Grand potential of free fermions on a two-dimensional net with coordination 4 at T = 1/2

The infinite net has sites A and B in each cell (r₁,r₂). The bonds are A–B, A–B(0,−1), A–B(1,−1), A–B(1,1) and their translates, where a bare letter means cell 0. Spinless fermions hop with the one-particle matrix h, whose elements are −1 on every bond, at zero chemical potential. With Boltzmann's constant 1, bound W = −T ln 2 − Ω, where Ω is the grand potential per site.

Bounds are rounded outwards (lower ones down, upper ones up), and the gaps between them come from the printed numbers.

Over h's eigenvalues ε, Ω = ⟨ε⟩/2 − T⟨ln 2cosh(ε/2T)⟩. So W is the mean of g(x) = (1/2) ln cosh(√x) over the spectrum of x = h². As a sum of T ln(1 + x/ν²) over Matsubara frequencies ν, g has derivatives of alternating sign. The largest absolute row sum of h is 4, so x ≤ 16.

Summing the squares in a row of hᵏ gives the diagonal of h²ᵏ.
h²: 4×1² = 4; h⁴: 4² + 12×1² = 28; h⁶: 4×7² + 4² + 2×3² + 9×2² + 8×1² = 274; h⁸: 28² + 2×16² + 4×14² + 2×13² + 4×12² + 8×4² + 4×3² + 8×2² + 6×1² = 3196.

For k = 0, 1, …, the moments mₖ = ⟨xᵏ⟩ begin 1, 4, 28, 274, 3196, 40704, 543826, 7484362. The means of (16 − x)xᵏ begin 12, 36, 174, 1188, 10432, 107438.

A Gauss, Radau or Lobatto rule replaces the spectrum by a few weighted nodes with the same moments up to order K, fixing none, one or both ends of x's range as nodes. The others are the roots of a polynomial that is orthogonal under the weight which vanishes at those ends. The rule integrates a Hermite interpolant of g, whose remainder has one sign, so rules with a node at 0 give lower bounds and the others upper bounds.
K = 1: Lobatto gives (3/4) g(0) + (1/4) g(16), so W ≥ 0.413.
   Gauss gives g(4), so W ≤ 0.663.
K = 2: Radau gives (3/7) g(0) + (4/7) g(7), so W ≥ 0.559.
   Radau gives (12/13) g(3) + (1/13) g(16) ≈ 0.494 + 0.127, so W ≤ 0.621.
K = 3: Lobatto gives (33/116) g(0) + 0.6670 g(29/6) + (13/268) g(16) ≈ 0 + 0.506 + 0.080, so W ≥ 0.586.
   Gauss, from the roots of 2x² − 27x + 52, gives 0.8109 g((27 − √313)/4) + 0.1891 g((27 + √313)/4) ≈ 0.356 + 0.251, so W ≤ 0.607.
K = 4: Radau, from the roots of 26x² − 426x + 1201, gives (225/1201) g(0) + 0.69683 g(3.618) + 0.11583 g(12.766) ≈ 0 + 0.4289 + 0.1668, so W ≥ 0.5957.
   Radau, from the roots of 22x² − 222x + 347, gives 0.70692 g(1.9336) + 0.262180 g(8.15735) + (25/809) g(16) ≈ 0.26775 + 0.28398 + 0.05110, so W ≤ 0.6029.
K = 5: Lobatto, from the roots of 1041x² − 14070x + 33652, gives 0.14568 g(0) + 0.68641 g(3.1051) + 0.14635 g(10.411) + 0.021560 g(16) ≈ 0 + 0.3768 + 0.1855 + 0.0357, so W ≥ 0.5980.
   Gauss, from the roots of 225x³ − 4682x² + 23832x − 25882, gives 0.5511 g(1.492) + 0.3684 g(5.635) + 0.080531 g(13.682) ≈ 0.1685 + 0.3112 + 0.1211, so W ≤ 0.6008.
K = 6: Radau, from the roots of 38823x³ − 956952x² + 6554890x − 11352595, gives 0.1136 g(0) + 0.639669 g(2.64126) + 0.18606 g(7.7830) + 0.060623 g(14.225) ≈ 0 + 0.31026 + 0.19540 + 0.09333, so W ≥ 0.5989.
   Radau, from the roots of 39219x³ − 689952x² + 2881090x − 2521647, gives 0.43515 g(1.1929) + 0.44882 g(4.5478) + 0.10044 g(11.852) + 0.01559 g(16) ≈ 0.11003 + 0.32615 + 0.13813 + 0.02578, so W ≤ 0.6001.

Gaps are relative to the last row's midpoint, W ≈ 0.600, and some odd K are skipped.
K | W ≥ | W ≤ | gap/W
6 | 0.5989 | 0.6001 | 0.20%
7 | 0.59935 | 0.59980 | 0.075%
8 | 0.59951 | 0.59970 | 0.032%
10 | 0.599593 | 0.599626 | 0.0055%
12 | 0.5996068 | 0.5996127 | 0.00098%
14 | 0.5996095 | 0.5996106 | 0.00018%
15 | 0.59960981 | 0.59961028 | 7.8×10⁻⁵%
These rules and 20 exact moments took 0.1 s. The high-temperature series begins 1 − 7/6 + 137/45 − 13583/1260 ≈ −7.902, with growing terms. Over a range of T, K = 8 gives:
T | W ≥ | W ≤
2 | 0.234218 | 0.234219
1 | 0.406717 | 0.406718
1/2 | 0.59951 | 0.59970
1/4 | 0.7437 | 0.7465
1/8 | 0.8234 | 0.8311

The derivatives of ½√x tanh(√x/2T) and of √x alternate too. At K = 15, the first gives the energy −0.8561132 ≤ ⟨H − μN⟩ ≤ −0.8561077 per site, hence for the entropy s = (⟨H − μN⟩ − Ω)/T, 0.180140 ≤ s ≤ 0.180153. The second gives −0.9153 ≤ Ω ≤ −0.9119 at T = 0.